Grand potential of free fermions on the diamond lattice with second neighbours at T = 1

The infinite diamond lattice with second neighbours has sites A and B in each cell (r₁,r₂,r₃). The bonds are A–A(1,0,0), A–A(0,1,0), A–A(0,0,1), A–A(1,−1,0), A–A(1,0,−1), A–A(0,1,−1), A–B, A–B(−1,0,0), A–B(0,−1,0), A–B(0,0,−1), B–B(1,0,0), B–B(0,1,0), B–B(0,0,1), B–B(1,−1,0), B–B(1,0,−1), B–B(0,1,−1) and their translates, where a bare letter means cell 0. Spinless fermions hop with the one-particle matrix h, whose elements are −1 on every bond, with site energies 2 on A and 0 on B measured from the chemical potential. With Boltzmann's constant 1, bound W = 1/2 − T ln 2 − Ω, where Ω is the grand potential per site.

Bounds are rounded outwards (lower ones down, upper ones up), and the gaps between them come from the printed numbers. The factor by which the site weights grow is rounded up to a multiple of 1/2.

Over h's eigenvalues ε, Ω = ⟨ε⟩/2 − T⟨ln 2cosh(ε/2T)⟩. So W is the mean of g(x) = ln cosh((1/2)√x) over the spectrum of x = h². As a sum of T ln(1 + x/ν²) over Matsubara frequencies ν, g has derivatives of alternating sign. The absolute entries of h map the site weights (4, 3) to (68, 52), at most 35/2 times as much, so x ≤ 1225/4.

Summing the squares in a row of hᵏ gives the diagonal of h²ᵏ.
At A, h²: 2² + 16×1² = 20; h⁴: 20² + 22×4² + 36×2² + 24×1² = 920; h⁶: 4×65² + 12×53² + 12×32² + 12×22² + 16×18² + 31×12² + 60×9² + 20×6² + 60×3² + 12×1² = 84484.
At B, h²: 16×1² = 16; h⁴: 16² + 12×5² + 22×4² + 36×2² + 12×1² = 1064; h⁶: 76² + 12×67² + 4×65² + 6×36² + 12×32² + 24×24² + 12×22² + 16×18² + 12×15² + 48×9² + 20×6² + 60×3² + 12×1² = 129284.

For k = 0, 1, …, the moments mₖ = ⟨xᵏ⟩ begin 1, 18, 992, 106884, 15583672, 2570709528, 451714011956, 82643416765788. The means of (1225/4 − x)xᵏ begin 1153/4, 9041/2, 196916, 17149553, 2201790022, 335565780994.

A Gauss, Radau or Lobatto rule replaces the spectrum by a few weighted nodes with the same moments up to order K, fixing none, one or both ends of x's range as nodes. The others are the roots of a polynomial that is orthogonal under the weight which vanishes at those ends. The rule integrates a Hermite interpolant of g, whose remainder has one sign, so rules with a node at 0 give lower bounds and the others upper bounds.
K = 1: Lobatto gives 0.9412 g(0) + (72/1225) g(1225/4), so W ≥ 0.473.
   Gauss gives g(18), so W ≤ 1.443.
K = 2: Radau gives (167/248) g(0) + (81/248) g(496/9), so W ≥ 0.986.
   Radau gives 0.99202 g(15.683) + 0.007976 g(1225/4) ≈ 1.2954 + 0.0643, so W ≤ 1.360.
K = 3: Lobatto gives 0.6024 g(0) + 0.3950 g(43.56) + 0.002584 g(1225/4) ≈ 0 + 1.030 + 0.021, so W ≥ 1.051.
   Gauss, from the roots of 167x² − 22257x + 234962, gives 0.9415 g(11.56) + 0.05847 g(121.7) ≈ 0.979 + 0.282, so W ≤ 1.261.
K = 4: Radau, from the roots of 117481x² − 21809646x + 504351646, gives 0.4527 g(0) + 0.52310 g(27.073) + 0.02420 g(158.6) ≈ 0 + 1.0012 + 0.1356, so W ≥ 1.136.
   Radau, from the roots of x² − 111.6x + 1067, gives 0.9196 g(10.56) + 0.07955 g(101.0) + 0.0008286 g(1225/4) ≈ 0.892 + 0.345 + 0.007, so W ≤ 1.244.

Gaps are relative to the last row's midpoint, W ≈ 1.18, and some odd K are skipped.
K | W ≥ | W ≤ | gap/W
5 | 1.148 | 1.209 | 5.2%
6 | 1.165 | 1.202 | 3.1%
7 | 1.168 | 1.190 | 1.9%
8 | 1.174 | 1.188 | 1.2%
10 | 1.1785 | 1.1831 | 0.39%
12 | 1.1797 | 1.1816 | 0.16%
14 | 1.18016 | 1.18084 | 0.058%
These rules and 14 exact moments took 0.5 s. The high-temperature series begins 9/4 − 31/6 + 2969/80 − 33115303/80640 ≈ −376.5, with growing terms. At K = 8, knowing only x ≤ 1225/2 gives W ≤ 1.189, and having no ceiling W ≤ 1.190, which multiply the gap by 1.1 and 1.1.

Now reverse the hopping's sign on the B–B(1,0,0) bonds.
At A, h²: 2² + 16×1² = 20; h⁴: 20² + 16×4² + 40×2² + 24×1² = 840; h⁶: 4×53² + 8×51² + 2×49² + 2×45² + 2×22² + 8×20² + 10×18² + 5×16² + 24×12² + 16×10² + 50×9² + 2×7² + 22×6² + 62×3² + 18×1² = 60156.
At B, h²: 16×1² = 16; h⁴: 16² + 4×5² + 12×4² + 40×2² + 20×1² = 728; h⁶: 2×53² + 8×51² + 2×49² + 2×43² + 2×22² + 9×20² + 10×18² + 4×16² + 4×15² + 2×13² + 20×12² + 4×10² + 24×9² + 12×8² + 22×6² + 86×3² + 18×1² = 52572.
The moments become 1, 18, 784, 56364, 5605464, 662722568, …, first differing at m₂. With the same K for both models, it takes K = 7 to prove that this lowers Ω, by W ≥ 1.198 against the old bound, W ≤ 1.190.